A lower bound from an effective Hamiltonian: one C–O σ bond and two unpaired electrons of the triplet O[C]O

The triplet CH₂O₂ (SMILES O[C]O, with its heavy atoms numbered from the left). Bond lengths in Å: O1–C 1.34. We keep 4 electrons in 4 localized ROHF/6-31G* orbitals of the triplet, and freeze the other 20. Filled in the mean field: 1 = σ(O1–C). Half filled: 2 = sp(C), 3 = p(C). Empty: 4 = σ*(O1–C).
H = Σ h_pq E_pq + ½ Σ (pq|rs) (E_pq E_rs − δ_qr E_ps), where E_pq = a†_p↑ a_q↑ + a†_p↓ a_q↓. It is defined by these rounded integrals, in millihartree, with h_pq = h_qp and (pq|rs) = (qp|rs) = (rs|pq). Any others are small, and are set to zero.
h11 = −2801, h22 = −1804, h33 = −1740, h44 = −1538, h12 = −3, h13 = 11, h14 = 67, h23 = −6, h24 = 82, h34 = −7
(11|11) = 843, (11|22) = 453, (11|33) = 478, (11|44) = 703, (22|22) = 603, (22|33) = 511, (22|44) = 485, (33|33) = 561, (33|44) = 508, (44|44) = 670
(12|12) = 36, (13|13) = 28, (14|14) = 159, (23|23) = 63, (24|24) = 45, (34|34) = 33
(11|12) = −67, (11|13) = −8, (11|14) = 67, (11|23) = 4, (11|24) = −80, (22|12) = 42, (22|13) = −2, (22|14) = −58, (22|24) = 25, (22|34) = 5, (33|12) = 27, (33|13) = −2, (33|14) = −83, (33|24) = 8, (33|34) = 6, (44|12) = −36, (44|13) = −6, (44|14) = 10, (44|23) = 3, (44|24) = −35, (44|34) = 2
(12|13) = 1, (12|14) = −52, (12|23) = −1, (12|24) = 14, (12|34) = 3, (13|14) = −3, (13|23) = 28, (13|24) = 2, (13|34) = −26, (14|23) = 2, (14|24) = −38, (14|34) = −3, (23|34) = −18, (24|34) = 2

The aim is a lower bound on the lowest triplet level from a small matrix. The search is for the few configurations that have to be treated exactly. The exact low levels and their states were computed first, by diagonalization. No proof relies on them, but they were used to pose the problem, and help to choose where to start, which bounds to try or keep and when to stop. A ket such as |uudu⟩ is the normalized, spin-adapted configuration with those occupations n1, n2, …, where u and d are single electrons that raise and lower the running spin by ½ (Condon–Shortley phases, creators in orbital order). Numbers are shown rounded, so 0.00 need not be exactly zero, and bounds are rounded outwards. Any number whose inputs aren't all shown comes from unrounded values, and a list of the lowest or largest may stop within a tie.

Setting up
E₁ ≤ E₂ ≤ … are the levels of H on the 15 triplet configurations of 4 electrons.
Measure energies from ⟨2uu0|H|2uu0⟩ = 2h11 + h22 + h33 + (11|11) + 2(11|22) + 2(11|33) + (22|33) − (12|12) − (13|13) − (23|23) = −2·2801 − 1804 − 1740 + 843 + 2·453 + 2·478 + 511 − 36 − 28 − 63 = −6057. The mean field of |2uu0⟩, F_pq = h_pq + Σ_r n_r [(pq|rr) − ½(pr|rq)], has F11 = −1059, F22 = −153, F33 = −52, F44 = 663 and F12 = −36, with the rest at most 4 in size.
The lowest diagonal energies:
  |2uu0⟩ at 0
  ⟨2u0u|H|2u0u⟩ = F44 − F33 + ½(33|33) − (33|44) + ½(23|23) − ½(24|24) + ½(34|34) = 663 + 52 + ½·561 − 508 + ½·63 − ½·45 + ½·33 = 513 (p(C) → σ*)
  ⟨20uu|H|20uu⟩ = F44 − F22 + ½(22|22) − (22|44) + ½(23|23) + ½(24|24) − ½(34|34) = 663 + 153 + ½·603 − 485 + ½·63 + ½·45 − ½·33 = 670 (sp(C) → σ*)
  ⟨u2u0|H|u2u0⟩ = F22 − F11 + ½(22|22) − (11|22) + ½(12|12) − ½(13|13) + ½(23|23) = −153 + 1059 + ½·603 − 453 + ½·36 − ½·28 + ½·63 = 790 (σ → sp(C))
  |uu20⟩ at 837

Round 1
Gershgorin's theorem, with positive weights w, comes from a square (w_g c_f ± w_f c_g)² in the amplitudes of each two coupled configurations. Outside a chosen model space, it puts H above the diagonal matrix G_f = H_ff − R_f/w_f, with R_f = Σ |H_fg| w_g over the others outside. If the model space has m configurations, then by min-max level m + 1 is at least the lowest row G_f.
Take |2uu0⟩ as the model space. Equal weights give:
  |2u0u⟩: 513 − (86 to |uu02⟩ + 64 to |u20u⟩ + 28 to |u02u⟩ + 73.4 to 9 others) = 261.6
  |20uu⟩: 670 − (104.7 to |uduu⟩ + 61 to |u0u2⟩ + 52 to |0uu2⟩ + 125.7 to 10 others) = 327
The other 12 rows are at least 370. So E₂ ≥ 261. Ten targets for unequal weights were also tried in the fold below, but gain little or nothing. Solving numerically puts the best energy e for the fold below near −15.5. For comparison, first take e = 0.
Let i and j run over a model space, and on the span of the other configurations let H be at least a diagonal matrix with entries b_f > e. Completing the square in their amplitudes folds them into the effective Hamiltonian M_ij = H_ij − Σ_f H_if H_fj/(b_f − e) (Löwdin's partitioning). As H − e has no more negative eigenvalues than M − e, and M falls as e rises, level k is at least the lesser of e and M's k-th eigenvalue.
Fold into |2uu0⟩, with b_f = G_f and e = 0. The largest terms:
  |uudu⟩: coupling 29; H_ff = 1140.5, b_f − e = 922
  |u0u2⟩: coupling 38; H_ff = 1790, b_f − e = 1513
  |02uu⟩: coupling −52; H_ff = 2133, b_f − e = 1757
  |0uu2⟩: coupling 159; H_ff = 2463, b_f − e = 2089
Then:
  M11 = 0 − 159²/2089 − 52²/1757 − 38²/1513 − … = −15.7
So E₁ ≥ −15.7. As e falls from 0, M rises at the rate Σ H_1f²/(b_f − e)² = 0.0085 at first, so the two meet below −16/1.01 = −15, rounded up.
Fold into |2uu0⟩, with b_f = G_f and e = −15.5. The largest terms:
  |uudu⟩: coupling 29; H_ff = 1140.5, b_f − e = 938
  |u0u2⟩: coupling 38; H_ff = 1790, b_f − e = 1528
  |02uu⟩: coupling −52; H_ff = 2133, b_f − e = 1772
  |0uu2⟩: coupling 159; H_ff = 2463, b_f − e = 2104
Then:
  M11 = 0 − 159²/2104 − 52²/1772 − 38²/1528 − … = −15.55
So E₁ ≥ −15.55.
A configuration with the coupling v to M's eigenvector costs the bound v²/(b_f − e), against a second-order estimate of v²/(H_ff − e). Moving it into the model space should save about the difference, but moving in a low configuration may instead raise every b_f.
Candidates:
  |2u0u⟩: H_ff = 513, v = 1, cost 0.004, estimate 0.002
  |u20u⟩: H_ff = 1052, v = −3, cost 0.010, estimate 0.008
  |uudu⟩: H_ff = 1140.5, v = 29, cost 0.90, estimate 0.73
  |02uu⟩: H_ff = 2133, v = −52, cost 1.5, estimate 1.3
  |0uu2⟩: H_ff = 2463, v = 159, cost 12, estimate 10
Moving in each pair, with a new scan of the targets for each, but keeping equal weights where they do nearly as well:
  |2u0u⟩ and |u20u⟩, with equal weights: E₁ ≥ −15.51
  |2u0u⟩ and |uudu⟩, with equal weights: E₁ ≥ −15.33
  |2u0u⟩ and |02uu⟩, with equal weights: E₁ ≥ −15.18
  |2u0u⟩ and |0uu2⟩, with equal weights: E₁ ≥ −14.19
  |u20u⟩ and |uudu⟩, with equal weights: E₁ ≥ −15.33
  |u20u⟩ and |02uu⟩, with equal weights: E₁ ≥ −15.19
  |u20u⟩ and |0uu2⟩, with equal weights: E₁ ≥ −14.19
  |uudu⟩ and |02uu⟩, with equal weights: E₁ ≥ −15.02
  |uudu⟩ and |0uu2⟩, with equal weights: E₁ ≥ −14.07
  |02uu⟩ and |0uu2⟩, with equal weights: E₁ ≥ −13.99

Round 2
Take |2uu0⟩, |02uu⟩ and |0uu2⟩ as the model space. Equal weights give:
  |2u0u⟩: 513 − (86 to |uu02⟩ + 64 to |u20u⟩ + 28 to |u02u⟩ + 69.4 to 7 others) = 265.6
  |20uu⟩: 670 − (104.7 to |uduu⟩ + 61 to |u0u2⟩ + 43.9 to |uuud⟩ + 45.8 to 8 others) = 415
The other 10 rows are at least 507. So E₄ ≥ 265.
Fold into |2uu0⟩, |02uu⟩ and |0uu2⟩, with b_f = G_f and e = −13.99. The largest terms:
  |20uu⟩: couplings 0, 36, −52; H_ff = 670, b_f − e = 429
  |u2u0⟩: couplings 1, 120, 38; H_ff = 790, b_f − e = 542
  |uuud⟩: couplings −8.1, −44, −60; H_ff = 1264, b_f − e = 964
  |uudu⟩: couplings 29, 19, −53; H_ff = 1140.5, b_f − e = 1008
  |uduu⟩: couplings −6.4, 49, −35; H_ff = 1167.5, b_f − e = 808
Then:
  M11 = 0 − 38²/1579 − 29²/1008 − 8.1²/964 − … = −1.90
  M22 = 2133 − 120²/542 − 49²/808 − 36²/429 − … = 2097.87
  M33 = 2463 − 52²/429 − 60²/964 − 53²/1008 − … = 2444.95
  M23 = 80 − 120·38/542 + 36·52/429 − 44·60/964 + … = 76.74
  M13 = 159 + 29·53/1008 + 38·38/1579 − 8.1·60/964 + … = 160.59
M's lower triangle:
  |2uu0⟩: −1.90
  |02uu⟩: −53.06, 2097.87
  |0uu2⟩: 160.59, 76.74, 2444.95
Its eigenvalues are −13.99, 2085.04 and 2469.87. So E₁ ≥ −13.99.
The eigenvector for E₁ is (1.00, 0.03, −0.07). Candidates:
  |2u0u⟩: H_ff = 513, v = 0.77, cost 0.002, estimate 0.001
  |20uu⟩: H_ff = 670, v = 4.42, cost 0.046, estimate 0.029
  |u20u⟩: H_ff = 1052, v = −3.0, cost 0.010, estimate 0.008
  |uudu⟩: H_ff = 1140.5, v = 33, cost 1.1, estimate 0.94
  |u0u2⟩: H_ff = 1790, v = 40.8, cost 1.1, estimate 0.92
Moving in each pair, with a new scan of the targets for each, but keeping equal weights where they do nearly as well:
  |2u0u⟩ and |20uu⟩, with equal weights: E₁ ≥ −13.89
  |2u0u⟩ and |u20u⟩, with equal weights: E₁ ≥ −13.98
  |2u0u⟩ and |uudu⟩, with equal weights: E₁ ≥ −13.88
  |2u0u⟩ and |u0u2⟩, with equal weights: E₁ ≥ −13.79
  |20uu⟩ and |u20u⟩, with equal weights: E₁ ≥ −13.90
  |20uu⟩ and |uudu⟩, with equal weights: E₁ ≥ −13.80
  |20uu⟩ and |u0u2⟩, with equal weights: E₁ ≥ −13.78
  |u20u⟩ and |uudu⟩, with equal weights: E₁ ≥ −13.88
  |u20u⟩ and |u0u2⟩, with equal weights: E₁ ≥ −13.80
  |uudu⟩ and |u0u2⟩, with equal weights: E₁ ≥ −13.70

Round 3
Take |2uu0⟩, |02uu⟩, |0uu2⟩, |uudu⟩ and |u0u2⟩ as the model space. Equal weights give:
  |2u0u⟩: 513 − (86 to |uu02⟩ + 64 to |u20u⟩ + 28 to |u02u⟩ + 62.5 to 5 others) = 272.5
  |20uu⟩: 670 − (105 to |uduu⟩ + 44 to |uuud⟩ + 14 to |u2u0⟩ + 13 to 6 others) = 494
The other eight rows are at least 516. So E₆ ≥ 272.
Fold into |2uu0⟩, |02uu⟩, |0uu2⟩, |uudu⟩ and |u0u2⟩, with b_f = G_f and e = −13.7. The largest terms:
  |2u0u⟩: couplings 1, −1, 3, 4.9, 2; H_ff = 513, b_f − e = 286
  |20uu⟩: couplings 0, 36, −52, −19, 61; H_ff = 670, b_f − e = 508
  |u2u0⟩: couplings 1, 120, 38, −36, 45; H_ff = 790, b_f − e = 623
  |uu20⟩: couplings −1, 2, −3, −6.9, −2; H_ff = 837, b_f − e = 530
  |uuud⟩: couplings −8.1, −44, −60, 65, −52; H_ff = 1264, b_f − e = 1081
  |uduu⟩: couplings −6.4, 49, −35, 2.6, −54; H_ff = 1167.5, b_f − e = 865
Then:
  M11 = 0 − 8.1²/1081 − 6.4²/865 − 3²/873 − … = −0.14
  M22 = 2133 − 120²/623 − 49²/865 − 36²/508 − … = 2102.68
  M33 = 2463 − 52²/508 − 60²/1081 − 38²/623 − … = 2450.50
  M44 = 1140.50 − 65²/1081 − 36²/623 − 19²/508 − … = 1133.57
  M25 = 14 − 120·45/623 − 36·61/508 + 49·54/865 + … = 2.04
M's lower triangle:
  |2uu0⟩: −0.14
  |02uu⟩: −52.14, 2102.68
  |0uu2⟩: 158.23, 75.97, 2450.50
  |uudu⟩: 29.53, 29.65, −49.17, 1133.57
  |u0u2⟩: 37.14, 2.04, −39.66, 11.77, 1773.47
Its eigenvalues are −13.69, 1131.66, 1772.41, 2091.72 and 2477.99. So E₁ ≥ −13.7.

A trial state for E₁
Let ψ be the normalized lowest state in a trial space of selected configurations, with the mean μ (an upper bound), the residual r = (H − μ)ψ and the variance σ² = |r|². Select |2uu0⟩, |02uu⟩, |0uu2⟩, |uudu⟩ and |u0u2⟩. Then μ = −13.59 and σ² = 91.2. Here ψ = 1.00|2uu0⟩ − 0.07|0uu2⟩ − 0.03|uudu⟩ + 0.03|02uu⟩ − 0.02|u0u2⟩.
The largest |r| are 6.0 on |uuud⟩, 3.7 on |0u2u⟩ and 3.6 on |20uu⟩. Totals above each cut:
  above 5: one configuration, gain 0.028, share 39%
  above 3: four configurations, gain 0.058, share 78%
  above 2: six configurations, gain 0.071, share 93%
  above 1: eight configurations, gain 0.076, share 99.3%
Here the gains are second-order estimates, and the shares are parts of |r|². Add all above 2, which takes the trial space from five to 11 configurations. Then μ = −13.667 and σ² = 4.00.

Result
So E₁ lies in [−13.7, −13.66], a window of 0.04. Diagonalization gives E₁ = −13.67287 and E₂ = 494 (computed).

A second case: one C–O σ bond and two unpaired electrons of the triplet O[C]O with its C–O3 bond stretched to 1.55 Å

The triplet CH₂O₂ (SMILES O[C]O, with its heavy atoms numbered from the left), with its C–O3 bond stretched from 1.34 to 1.55 Å. We keep 4 electrons in 4 localized ROHF/cc-pVDZ orbitals of the triplet, and freeze the other 20. Filled in the mean field: 1 = σ(C–O3). Half filled: 2 = sp(C), 3 = p(C). Empty: 4 = σ*(C–O3).
Now H has these integrals:
h11 = −2391, h22 = −1777, h33 = −1701, h44 = −1582, h12 = −47, h13 = −5, h14 = −113, h23 = 6, h24 = −73, h34 = −8
(11|11) = 721, (11|22) = 437, (11|33) = 444, (11|44) = 622, (22|22) = 587, (22|33) = 511, (22|44) = 477, (33|33) = 573, (33|44) = 494, (44|44) = 623
(12|12) = 53, (13|13) = 31, (14|14) = 153, (23|23) = 64, (24|24) = 57, (34|34) = 29
(11|12) = −61, (11|13) = 5, (11|14) = −42, (11|23) = −4, (11|24) = 86, (11|34) = −1, (22|12) = 59, (22|14) = 57, (22|24) = −33, (22|34) = 4, (33|12) = 49, (33|14) = 97, (33|23) = 1, (33|24) = −20, (33|34) = 7, (44|12) = −26, (44|13) = 4, (44|14) = 16, (44|23) = −2, (44|24) = 34, (44|34) = 3
(12|13) = −2, (12|14) = 66, (12|23) = 1, (12|24) = −27, (12|34) = 3, (13|14) = −4, (13|23) = 32, (13|24) = 3, (13|34) = 25, (14|23) = 2, (14|24) = −43, (14|34) = 3, (23|24) = −1, (23|34) = 14, (24|34) = −2

The aim is a lower bound on the lowest triplet level from a small matrix. The search is for the few configurations that have to be treated exactly. Again the exact levels and states were used to pose the problem, and help to choose where to start, which bounds to try or keep and when to stop.

Setting up
E₁ ≤ E₂ ≤ … are the levels of H on the 15 triplet configurations of 4 electrons.
Measure energies from ⟨2uu0|H|2uu0⟩ = 2h11 + h22 + h33 + (11|11) + 2(11|22) + 2(11|33) + (22|33) − (12|12) − (13|13) − (23|23) = −2·2391 − 1777 − 1701 + 721 + 2·437 + 2·444 + 511 − 53 − 31 − 64 = −5414. The mean field of |2uu0⟩ has F11 = −831, F22 = −183.5, F33 = −78.5, F44 = 437, F12 = −45.5 and F24 = −10.5, with the rest at most 2 in size.
The lowest diagonal energies:
  |2uu0⟩ at 0
  ⟨2u0u|H|2u0u⟩ = F44 − F33 + ½(33|33) − (33|44) + ½(23|23) − ½(24|24) + ½(34|34) = 437 + 78.5 + ½·573 − 494 + ½·64 − ½·57 + ½·29 = 326 (p(C) → σ*)
  ⟨20uu|H|20uu⟩ = F44 − F22 + ½(22|22) − (22|44) + ½(23|23) + ½(24|24) − ½(34|34) = 437 + 183.5 + ½·587 − 477 + ½·64 + ½·57 − ½·29 = 483 (sp(C) → σ*)
  ⟨u2u0|H|u2u0⟩ = F22 − F11 + ½(22|22) − (11|22) + ½(12|12) − ½(13|13) + ½(23|23) = −183.5 + 831 + ½·587 − 437 + ½·53 − ½·31 + ½·64 = 547 (σ → sp(C))

Round 1
Take |2uu0⟩ as the model space. Equal weights give:
  |2u0u⟩: 326 − (82 to |uu02⟩ + 75 to |u20u⟩ + 32 to |u02u⟩ + 75 to 9 others) = 62
  |20uu⟩: 483 − (112.4 to |uduu⟩ + 66 to |0uu2⟩ + 53 to |02uu⟩ + 152.3 to 9 others) = 99
  |u2u0⟩: 547 − (131.5 to |uduu⟩ + 100 to |02uu⟩ + 57 to |u0u2⟩ + 164.7 to 10 others) = 94
The other 11 rows are at least 275. So E₂ ≥ 62. Ten targets for unequal weights were also tried in the fold below, but gain little or nothing. Solving numerically puts the best energy e for the fold below near −26. For comparison, first take e = 0.
Fold into |2uu0⟩, with b_f = G_f and e = 0. The largest terms:
  |uudu⟩: coupling −31; H_ff = 758, b_f − e = 523
  |u0u2⟩: coupling 43; H_ff = 1244, b_f − e = 937
  |02uu⟩: coupling 66; H_ff = 1484, b_f − e = 1065
  |0uu2⟩: coupling 153; H_ff = 1698, b_f − e = 1294
Then:
  M11 = 0 − 153²/1294 − 66²/1065 − 43²/937 − … = −27.23
So E₁ ≥ −27.3. As e falls from 0, M rises at the rate Σ H_1f²/(b_f − e)² = 0.027 at first, so the two meet below −27/1.03 = −26.
Fold into |2uu0⟩, with b_f = G_f and e = −26. The largest terms:
  |uudu⟩: coupling −31; H_ff = 758, b_f − e = 549
  |u0u2⟩: coupling 43; H_ff = 1244, b_f − e = 963
  |02uu⟩: coupling 66; H_ff = 1484, b_f − e = 1091
  |0uu2⟩: coupling 153; H_ff = 1698, b_f − e = 1320
Then:
  M11 = 0 − 153²/1320 − 66²/1091 − 43²/963 − … = −26.54
So E₁ ≥ −26.6.
Candidates:
  |2u0u⟩: H_ff = 326, v = −1, cost 0.011, estimate 0.003
  |u20u⟩: H_ff = 661, v = −3, cost 0.019, estimate 0.013
  |uduu⟩: H_ff = 819.5, v = 19.8, cost 1.1, estimate 0.46
  |02uu⟩: H_ff = 1484, v = 66, cost 4.0, estimate 2.9
  |0uu2⟩: H_ff = 1698, v = 153, cost 18, estimate 14
Moving in each pair, with a new scan of the targets for each, but keeping equal weights where they do nearly as well:
  |2u0u⟩ and |u20u⟩, with equal weights: E₁ ≥ −26.37
  |2u0u⟩ and |uduu⟩, with equal weights: E₁ ≥ −25.01
  |2u0u⟩ and |02uu⟩, with equal weights: E₁ ≥ −25.04
  |2u0u⟩ and |0uu2⟩, with equal weights: E₁ ≥ −23.85
  |u20u⟩ and |uduu⟩, with equal weights: E₁ ≥ −25.02
  |u20u⟩ and |02uu⟩, with equal weights: E₁ ≥ −25.06
  |u20u⟩ and |0uu2⟩, with equal weights: E₁ ≥ −23.83
  |uduu⟩ and |02uu⟩, with equal weights: E₁ ≥ −24.25
  |uduu⟩ and |0uu2⟩, with equal weights: E₁ ≥ −22.73
  |02uu⟩ and |0uu2⟩, with equal weights: E₁ ≥ −22.65

Round 2
Take |2uu0⟩, |02uu⟩ and |0uu2⟩ as the model space. Equal weights give:
  |2u0u⟩: 326 − (82 to |uu02⟩ + 75 to |u20u⟩ + 32 to |u02u⟩ + 69 to 7 others) = 68
  |20uu⟩: 483 − (112 to |uduu⟩ + 50 to |uuud⟩ + 42 to |u0u2⟩ + 61 to 7 others) = 218
The other 10 rows are at least 236. So E₄ ≥ 68.
Fold into |2uu0⟩, |02uu⟩ and |0uu2⟩, with b_f = G_f and e = −22.65. The largest terms:
  |20uu⟩: couplings 1, 53, 66; H_ff = 483, b_f − e = 241
  |u2u0⟩: couplings 0, −100, 43; H_ff = 547, b_f − e = 259
  |uuud⟩: couplings −1.2, −50, 68; H_ff = 880, b_f − e = 578
  |uudu⟩: couplings −31, 22, 55; H_ff = 758, b_f − e = 622
  |uduu⟩: couplings 20, 57, 21; H_ff = 819.5, b_f − e = 443
Then:
  M11 = 0 − 43²/1025 − 31²/622 − 20²/443 − … = −4.31
  M22 = 1484 − 100²/259 − 53²/241 − 57²/443 − … = 1420.53
  M33 = 1698 − 66²/241 − 68²/578 − 43²/259 − … = 1657.19
  M13 = 153 + 31·55/622 + 43·39/1025 − 20·21/443 + … = 156.37
  M23 = −92 + 100·43/259 − 53·66/241 + 50·68/578 + … = −89.86
M's lower triangle:
  |2uu0⟩: −4.31
  |02uu⟩: 65.35, 1420.53
  |0uu2⟩: 156.37, −89.864, 1657.19
Its eigenvalues are −22.64, 1398.84 and 1697.21. So E₁ ≥ −22.65.
The eigenvector for E₁ is (0.99, −0.05, −0.10). Candidates:
  |2u0u⟩: H_ff = 326, v = −1.5, cost 0.024, estimate 0.006
  |u20u⟩: H_ff = 661, v = −3.0, cost 0.019, estimate 0.013
  |uudu⟩: H_ff = 758, v = −37, cost 2.2, estimate 1.8
  |uduu⟩: H_ff = 819.5, v = 14.7, cost 0.49, estimate 0.26
  |u0u2⟩: H_ff = 1244, v = 48, cost 2.2, estimate 1.8
Moving in each pair, with a new scan of the targets for each, but keeping equal weights where they do nearly as well:
  |2u0u⟩ and |u20u⟩, with equal weights: E₁ ≥ −22.59
  |2u0u⟩ and |uudu⟩, with equal weights: E₁ ≥ −22.21
  |2u0u⟩ and |uduu⟩, with equal weights: E₁ ≥ −22.03
  |2u0u⟩ and |u0u2⟩, with equal weights: E₁ ≥ −21.92
  |u20u⟩ and |uudu⟩, with equal weights: E₁ ≥ −22.21
  |u20u⟩ and |uduu⟩, with equal weights: E₁ ≥ −22.04
  |u20u⟩ and |u0u2⟩, with equal weights: E₁ ≥ −21.93
  |uudu⟩ and |uduu⟩, with equal weights: E₁ ≥ −21.66
  |uudu⟩ and |u0u2⟩, with equal weights: E₁ ≥ −21.51
  |uduu⟩ and |u0u2⟩, with equal weights: E₁ ≥ −21.76

Round 3
Take |2uu0⟩, |02uu⟩, |0uu2⟩, |uudu⟩ and |u0u2⟩ as the model space. Equal weights give:
  |2u0u⟩: 326 − (82 to |uu02⟩ + 75 to |u20u⟩ + 32 to |u02u⟩ + 63.2 to 5 others) = 73.8
  |20uu⟩: 483 − (112 to |uduu⟩ + 50 to |uuud⟩ + 27 to |u2u0⟩ + 12 to 5 others) = 282
The other eight rows are at least 290. So E₆ ≥ 73.
Fold into |2uu0⟩, |02uu⟩, |0uu2⟩, |uudu⟩ and |u0u2⟩, with b_f = G_f and e = −21.51. The largest terms:
  |2u0u⟩: couplings −1, 2, 4, −3.7, 2; H_ff = 326, b_f − e = 95
  |20uu⟩: couplings 1, 53, 66, −22, −42; H_ff = 483, b_f − e = 303
  |u2u0⟩: couplings 0, −100, 43, 33, 57; H_ff = 547, b_f − e = 349
  |uu20⟩: couplings 0, 2, 3, −7.8, 2; H_ff = 616, b_f − e = 312
  |uuud⟩: couplings −1.2, −50, 68, 72, 61; H_ff = 880, b_f − e = 710
  |uduu⟩: couplings 20, 57, 21, −0.87, 66; H_ff = 819.5, b_f − e = 509
Then:
  M11 = 0 − 20²/509 − 3²/472 − 3²/657 − … = −0.84
  M22 = 1484 − 100²/349 − 53²/303 − 57²/509 − … = 1436.01
  M33 = 1698 − 66²/303 − 68²/710 − 43²/349 − … = 1670.66
  M44 = 757.83 − 72²/710 − 33²/349 − 22²/303 − … = 745.43
  M25 = −27 + 100·57/349 − 57·66/509 + 53·42/303 + … = −6.49
M's lower triangle:
  |2uu0⟩: −0.84
  |02uu⟩: 63.53, 1436.013
  |0uu2⟩: 152.16, −88.917, 1670.66
  |uudu⟩: −30.89, 40.30, 48.71, 745.43
  |u0u2⟩: 40.71, −6.49, −45.64, −9.91, 1215.02
Its eigenvalues are −21.50, 742.22, 1212.40, 1419.26 and 1713.91. So E₁ ≥ −21.51.

A trial state for E₁
Select |2uu0⟩, |02uu⟩, |0uu2⟩, |uudu⟩ and |u0u2⟩. Then μ = −20.9 and σ² = 280. Here ψ = 0.99|2uu0⟩ − 0.09|0uu2⟩ − 0.05|02uu⟩ + 0.05|uudu⟩ − 0.04|u0u2⟩.
The largest |r| are 12 on |uduu⟩, 7.3 on |20uu⟩ and 5.1 on |0u2u⟩. Totals above each cut:
  above 10: one configuration, gain 0.18, share 53%
  above 5: three configurations, gain 0.30, share 82%
  above 3: seven configurations, gain 0.35, share 99%
  above 0.5: nine configurations, gain 0.36, share 99.92%
Add all above 3, which takes the trial space from five to 12 configurations. Then μ = −21.219 and σ² = 6.04.

Result
So E₁ lies in [−21.51, −21.21], a window of 0.3. Diagonalization gives E₁ = −21.2317 and E₂ = 295 (computed).